Free energy of the Ising model with couplings of both signs on the hyperkagome lattice with two types of bond

The infinite hyperkagome lattice has sites A to F in each cell (x,y,z). With a bare letter meaning cell 0, the bonds of type 1 are the translates of A–B(1,0,0), A–C, A–D, A–F(0,0,−1), B–C, B–E, B–F(−1,0,−1), C–D and C–E; those of type 2 are the translates of D–E(0,−1,0), D–F and E–F(0,1,0). Each site has a spin + or −, and δᵢⱼ is 1 for equal spins and 0 otherwise. The Boltzmann weight has a factor (2/3)^δᵢⱼ for each bond of type 1 and (5/4)^δᵢⱼ for each bond of type 2. Up to a shift of the energy's zero, that is H = −ΣJσᵢσⱼ with βJ₁ = −0.203 and βJ₂ = 0.112. Z sums these weights on a box of N sites with free boundaries. Bound p = lim (ln Z)/N, which is −βf per site.

Bounds are rounded outwards (lower ones down, upper ones up). Gaps and percentages come from the printed numbers.

The best product state found is uniform. By Gibbs–Bogoliubov, p is at least any state's entropy plus its mean log weight, here ln 2 + (3/4) ln(2/3) + (1/4) ln(5/4), so p ≥ 0.4448.

Order the sites by z, then y, then x, then letter, and write the weight as a product of one factor W per site, which depends on that site and on a few earlier ones, its shield. Summing over the last site turns its W into a number R(shield), and so on backwards, so each site multiplies Z by between min R and max R. Moving a positive factor from some sites in one W to their translates in another leaves p unchanged, and can make R more even. Each site is numbered 0, and its shield 1, 2, … is the first k of its list, but always includes those before the semicolon, with which it interacts.
A: F(0,0,−1); E(0,−1,0), A(−1,0,0), F(−1,0,−1), F(1,0,−1), E(1,−1,0), F(0,1,−1), F(1,1,−1), F(−1,1,−1), F(−1,0,0)
B: A(−1,0,0), F(−1,0,−1); A, E(0,−1,0), F(0,1,−1), F(−1,1,−1), F(−1,0,0), E(−1,0,0), F(1,1,−1), F(0,2,−1)
C: B, A; E(0,−1,0), F(0,1,−1), F(−1,1,−1), F(−1,0,0), E(−1,0,0), F(1,1,−1), F(0,2,−1), E(1,−1,0)
D: C, A, E(0,−1,0); F(−1,0,0), E(1,−1,0), F(−1,−1,0), F(0,−1,0), F(−2,0,0), F(1,−1,0), F(1,0,−1)
E: C, B; F(0,1,−1), F(−1,1,−1), E(−1,0,0), F(1,1,−1), F(0,2,−1), F(−1,0,0), F(−2,1,−1), F(−1,2,−1)
F: D, E(0,−1,0); F(−1,0,0), E(1,−1,0), F(−1,−1,0), F(0,−1,0), F(−2,0,0), F(1,−1,0), E, F(1,0,−1)
Shield states are listed up to reversing all spins.

With nothing moved, only the sites that interact with site 0 matter.
A: W = (2/3)^δ₀₁, and R = 2/3 + 1 = 5/3 always.
B: W = (2/3)^(δ₀₁ + δ₀₂), so R(++) = 4/9 + 1 = 13/9, R(+−) = 2×2/3 = 4/3.
C: W = (2/3)^(δ₀₁ + δ₀₂), so R(++) = 4/9 + 1 = 13/9, R(+−) = 2×2/3 = 4/3.
D: W = (2/3)^(δ₀₁ + δ₀₂) · (5/4)^δ₀₃, so R(+++) = 5/9 + 1 = 14/9, R(++−) = 4/9 + 5/4 = 61/36, R(+−+) = R(+−−) = 5/6 + 2/3 = 3/2.
E: W = (2/3)^(δ₀₁ + δ₀₂), so R(++) = 4/9 + 1 = 13/9, R(+−) = 2×2/3 = 4/3.
F: W = (5/4)^(δ₀₁ + δ₀₂), so R(++) = 25/16 + 1 = 41/16, R(+−) = 2×5/4 = 5/2.
Hence 5/3 × 4/3 × 4/3 × 3/2 × 4/3 × 5/2 ≤ e^(6p) ≤ 5/3 × 13/9 × 13/9 × 61/36 × 13/9 × 41/16, and 0.449 ≤ p ≤ 0.514.

At k = 1, move factors from 1,2 of B to 0,1 of A; 1,2 of D to 0,2 of C; 1,2 of E to 0,1 of C and 1,2 of F to 0,3 of D.
A: W = (2/3)^δ₀₁ · (13/12)^δ₀₁, and R = 13/18 + 1 = 31/18 always.
B: W = (2/3)^(δ₀₁ + δ₀₂) · (12/13)^δ₁₂, and R = 16/39 + 12/13 = 4/3 always.
C: W = (2/3)^(δ₀₁ + δ₀₂) · (17/15)^δ₀₂ · (13/12)^δ₀₁, so R(++) = 221/405 + 1 = 626/405, R(+−) = 13/18 + 34/45 = 133/90.
D: W = (2/3)^(δ₀₁ + δ₀₂) · (5/4)^δ₀₃ · (15/17)^δ₁₂ · (37/36)^δ₀₃, so R(+++) = 0.504 + 0.882 = 1.386, R(++−) = 0.392 + 1.134 = 1.526, R(+−+) = R(+−−) = 0.856 + 0.667 = 1.523.
E: W = (2/3)^(δ₀₁ + δ₀₂) · (12/13)^δ₁₂, and R = 16/39 + 12/13 = 4/3 always.
F: W = (5/4)^(δ₀₁ + δ₀₂) · (36/37)^δ₁₂, so R(++) = 225/148 + 36/37 = 369/148, R(+−) = 2×5/4 = 5/2.
Hence, rounding outwards, 31/18 × 4/3 × 133/90 × 1.386 × 4/3 × 369/148 ≤ e^(6p) ≤ 31/18 × 4/3 × 626/405 × 1.526 × 4/3 × 5/2, and 0.458 ≤ p ≤ 0.483.

At k = 2, move factors from 1,2 of B to 0,1 of A; 2,3 of D to 0,2 of A; 1,2 of D to 0,2 of C; 1,2 of E to 0,1 of C and 1,2 of F to 0,3 of D.
A: W = (2/3)^δ₀₁ · (13/12)^δ₀₁ · (19/20)^δ₀₂, so R(++) = 247/360 + 1 = 607/360, R(+−) = 13/18 + 19/20 = 301/180.
B: W = (2/3)^(δ₀₁ + δ₀₂) · (12/13)^δ₁₂, and R = 16/39 + 12/13 = 4/3 always.
C: W = (2/3)^(δ₀₁ + δ₀₂) · (13/12)^(δ₀₁ + δ₀₂), so R(++) = 169/324 + 1 = 493/324, R(+−) = 2×13/18 = 13/9.
D: W = (2/3)^(δ₀₁ + δ₀₂) · (5/4)^δ₀₃ · (20/19)^δ₂₃ · (12/13)^δ₁₂ · (37/36)^δ₀₃, so R(+++) = 0.55481 + 0.97166 ≈ 1.526, R(++−) = 0.410 + 1.186 = 1.596, R(+−+) = 0.856 + 0.667 = 1.523, R(+−−) = 0.7018 + 0.9016 ≈ 1.603.
E: W = (2/3)^(δ₀₁ + δ₀₂) · (12/13)^δ₁₂, and R = 16/39 + 12/13 = 4/3 always.
F: W = (5/4)^(δ₀₁ + δ₀₂) · (36/37)^δ₁₂, so R(++) = 225/148 + 36/37 = 369/148, R(+−) = 2×5/4 = 5/2.
Hence, rounding outwards, 301/180 × 4/3 × 13/9 × 1.523 × 4/3 × 369/148 ≤ e^(6p) ≤ 607/360 × 4/3 × 493/324 × 1.604 × 4/3 × 5/2, and 0.465 ≤ p ≤ 0.485.

Next, arbitrary moved factors are optimized for each side separately, the lower one by a local search. The upper bound is then the Markov entropy decomposition, which replaces the entropy per site by that of a site given its shield. Gaps are relative to Δ = p − 0.4448, the gain over uniformly random states, which is 0.0300 at the midpoint of the best bounds.
k | shield states | p ≥ | p ≤ | gap/Δ | time
1 | 13 | 0.466 | 0.482 | 53% | 0.09 s
2 | 14 | 0.466 | 0.482 | 53% | 0.09 s
3 | 24 | 0.4734 | 0.4761 | 9.0% | 0.09 s
4 | 48 | 0.47451 | 0.47499 | 1.6% | 0.1 s
6 | 192 | 0.474745 | 0.474793 | 0.16% | 0.2 s
8 | 768 | 0.474762 | 0.474776 | 0.047% | 0.5 s
10 | 3,072 | 0.4747669 | 0.4747704 | 0.012% | 4 s

The Bethe approximation, 0.4786, lies 13% of Δ above the best upper bound. At k = 6, the upper bound is 0.514 with nothing moved, no better with one-site factors and 0.474793 with pairs, as with all factors.

The local distribution that attains the k = 10 upper bound has, uncertified, ⟨δᵢⱼ⟩ = 0.419 on type 1 and ⟨δᵢⱼ⟩ = 0.562 on type 2, against 0.500 and 0.500 in the product state. With the weight (5/4)^(δᵢⱼ) changed to w^(δᵢⱼ), w = 125/101 gives p ≤ 0.4719835 and w = 101/80 gives p ≤ 0.4775722. As p is convex in ln w, with slope (1/2)⟨δᵢⱼ⟩ on type 2, chords to p ≥ 0.4747669 prove 0.5594 ≤ ⟨δᵢⱼ⟩ ≤ 0.5639, averaged over bonds of type 2.